Bounds from closed walks for the Hubbard model on the dice lattice at n = 1

Spin-½ electrons move on an infinite two-dimensional lattice with sites A, B and C in each cell. Each cell's bonds, with the far end's cell offset in brackets, are A–B, B–A(1,0), C–A(1,0), B–A(0,1), C–A(0,1), C–A(1,1). Coordination numbers are 6 for A, and 3 for B and C.

  H = −Σ_bonds t T_ij + Σ_sites U d_i,

with T_ij = Σ_σ (c†_iσ c_jσ + h.c.), n_i = n_i↑ + n_i↓ and d_i = n_i↑ n_i↓. Here t = 1 and U = 8. There is n = 1 electron per site, and e is the ground-state energy per site. What do closed walks prove about e and ⟨d⟩?

Bounds are rounded outwards (lower ones down, upper ones up). Gaps come from the printed bounds, as does the percentage after “at least”, which is rounded down.

The Langer–Mattis bound. The lattice is bipartite, with A on one side and B and C on the other, so averaging over particle–hole conjugation makes every ⟨n_iσ⟩ = ½. Then b_iσ = (2n_i,−σ − 1)c_iσ has {b, b†} = 1 and ⟨{c, b†}⟩ = 0, so c and b obey Pauli's principle as two orbitals would. Since d = (c†b + b†c)/4 + n_σ/2, H is quadratic in them apart from U/4 per site, and a level ε of the hopping matrix gives the block [[ε, 1], [1, 0]] for each spin. Filling the negative levels gives
  e ≥ 2 − avg √(ε² + 4),
where avg is the mean over that matrix's spectrum. The Fermi sea in a staggered magnetic field ±Δ has ⟨d_i⟩ = ¼ − m_i², m_i being its staggered shift of ⟨n_i↑⟩. With |U|m² ≥ 2Δm − Δ²/|U|,
  e ≤ 2 + Δ²/8 − avg √(ε² + Δ²).

At wave vector k the levels solve ε³ − (6 + 4 cos k₁ + 4 cos k₂ + 4 cos(k₁ − k₂))ε = 0. Let w count the walks of j steps to each site. Then Σw², averaged over the start, is M_2j = avg ε^2j.
  From A, by j:
    1: 1 on C(−1,−1), B(−1,0), C(−1,0), B(0,−1), C(0,−1), B. Σw² = 6.
    2: 6 on A; 2 on A(−1,0), A(−1,1), A(0,−1), A(0,1), A(1,−1), A(1,0). Σw² = 60.
    3: 10 on 6 sites; 4 on 6 sites; 2 on 12 sites. Σw² = 744.
    4: 60 on A; 32 on A(−1,0), A(−1,1), A(0,−1), A(0,1), A(1,−1), A(1,0); 8 on A(−2,1), A(−1,−1), A(−1,2), A(1,−2), A(1,1), A(2,−1); 4 on A(−2,0), A(−2,2), A(0,−2), A(0,2), A(2,−2), A(2,0). Σw² = 10224.
    5: 124 on 6 sites; 72 on 6 sites; 44 on 12 sites; 12 on 12 sites; 8 on 6 sites; 4 on 12 sites. Σw² = 148896.
    6: 744 on A; 480 on 6 sites; 192 on 6 sites; 120 on 6 sites; 24 on 12 sites; 8 on 6 sites. Σw² = 2250816.
  From B (and likewise C), by j:
    1: 1 on A, A(0,1), A(1,0). Σw² = 3.
    2: 3 on B; 2 on C(−1,0), C(0,−1), C; 1 on C(−1,−1), B(−1,0), B(−1,1), C(−1,1), B(0,−1), B(0,1), B(1,−1), C(1,−1), B(1,0). Σw² = 30.
    3: 10 on A, A(0,1), A(1,0); 4 on A(−1,1), A(1,−1), A(1,1); 2 on A(−1,0), A(−1,2), A(0,−1), A(0,2), A(2,−1), A(2,0). Σw² = 372.
    4: 30 on B; 24 on 3 sites; 16 on 6 sites; 14 on 3 sites; 6 on 6 sites; 4 on 6 sites; 2 on 12 sites. Σw² = 5112.
    5: 124 on 3 sites; 72 on 3 sites; 44 on 6 sites; 12 on 6 sites; 8 on 3 sites; 4 on 6 sites. Σw² = 74448.
    6: 372 on B; 320 on 3 sites; 240 on 6 sites; 212 on 3 sites; 128 on 6 sites; 96 on 6 sites; 60 on 6 sites; 56 on 6 sites; 24 on 3 sites; 16 on 6 sites; 12 on 12 sites; 8 on 3 sites; 4 on 12 sites. Σw² = 1125408.
So M_2 = (6 + 2 × 3)/3 = 4, M_4 = (60 + 2 × 30)/3 = 40, M_6 = (744 + 2 × 372)/3 = 496, M_8 = (10224 + 2 × 5112)/3 = 6816, M_10 = 99264 and M_12 = 1500544.

In x = ε², the square root has negative even derivatives and positive odd ones. So Gauss's quadrature overestimates its mean, and Radau's, with an extra node at x = 0, underestimates it.
  One Gauss node, at M_2: e ≥ 2 − √(4 + 4) ≥ −0.8285.
  One Radau node, at M_4/M_2 = 10 with weight M_2²/M_4 = 0.4, and Δ = 3.6: 2 + 1.62 − (0.6) × 3.6 − (0.4)√(10 + 12.96) gives e ≤ −0.4566.
More nodes are zeros of the orthogonal polynomials P_(j+1) = εP_j − a_j P_(j−1), with a_j = 4, 6, 4, 16/3, 11/3, 127/22. Each sum is of weight × square root, and its bound is certified from unrounded values.
  Gauss, to M_6: x² − 14x + 16 = 0 at 1.25544 and 12.74456; 0.76112 × 2.29247 + 0.23888 × 4.09201 ≈ 2.72234, so e ≥ −0.7224.
  Radau, to M_8, Δ = 3.6: 3x² − 58x + 208 = 0 at 4.75636 and 14.57697; 0.46154 × 3.60000 + 0.39194 × 4.20908 + 0.14652 × 5.24757 ≈ 4.08012, so e ≤ −0.4601.
  Gauss, to M_10: 3x³ − 69x² + 362x − 176 = 0 at 0.54058, 7.03676 and 15.42266; 0.60705 × 2.13086 + 0.28482 × 3.32216 + 0.10813 × 4.40711 ≈ 2.71630, so e ≥ −0.7163.
  Radau, to M_12, Δ = 3.6: 22x³ − 633x² + 5110x − 10096 = 0 at 2.93232, 9.69046 and 16.14995; 0.40254 × 3.60000 + 0.33743 × 3.98652 + 0.18406 × 4.75925 + 0.07597 × 5.39536 ≈ 4.08019, so e ≤ −0.4601.
Walks of 16 steps give −0.7158 ≤ e ≤ −0.4601, and of 24 or 32 steps give −0.7157 ≤ e ≤ −0.4601, in <0.1 s. By Radau's rule the lower formula is at most −0.7156.

Anderson's bound instead spreads one cell of H − μN over equivalent terms of an operator h on the sites B00 C00 A01 B01 A10 A11, numbered from 1, and takes its lowest level over all particle numbers. Sites are named by position, so B10 is site B of cell (1,0). The best weights, at μ = 4, round to
  h = −1.5(T_13 + T_34)/2 − 0.78(T_15 + T_46)/2 − 1.77 T_23 − 1.95(T_25 + T_26)/2 + 6.34 d_3 + 1.66(d_5 + d_6)/2 + 4.01(d_1 + d_4)/2 + 11.99 d_2 − 3.17 n_3 − 0.83(n_5 + n_6)/2 − 2.01(n_1 + n_4)/2 − 5.99 n_2.
With 0, 1, 2, … electrons the lowest levels are about 0.00, −7.12, −11.20, −12.37, −13.42, −14.06, −14.567, −14.06, −13.42, −12.37, −11.21, −7.13, 0.00. The proved minimum gives e ≥ [−14.5675 + 4 × 3]/3 ≥ −0.8559.
Below, U varies, and the best bounds' gap is relative to |upper bound|.
U | Langer–Mattis | cluster | upper bound | gap
2 | −1.1995 | −1.5981 | −1.0740 | 12%
4 | −0.9901 | −1.2836 | −0.7723 | 28%
8 | −0.7157 | −0.8559 | −0.4601 | 56%
16 | −0.4421 | −0.4646 | −0.2443 | 81%
32 | −0.2411 | −0.2310 | −0.1242 | 86%
The cluster is better at U = 32. At large U the two formulas tend to −8/|U| and −4/|U|.

At U = 8, a Hartree–Fock state (local spins up to 0.46, a net spin of 0.17 per site) improves the upper bound to −0.4628, so at least 1% of the gap between the two 32-step bounds lies on the upper side. Thus −0.7157 ≤ e ≤ −0.4628. The lower bound comes from walks of 32 steps, by a separate certificate that is not shown. Since e is concave in U with slope ⟨d⟩, the chord to U = 32 gives ⟨d⟩ ≥ (−0.2310 + 0.4628)/24 ≥ 0.009, and that to U = 2 gives ⟨d⟩ ≤ (−0.4628 + 1.1995)/6 ≤ 0.123. Uncertified, the lower formula's slope is 0.052, and the best trial state has 0.050.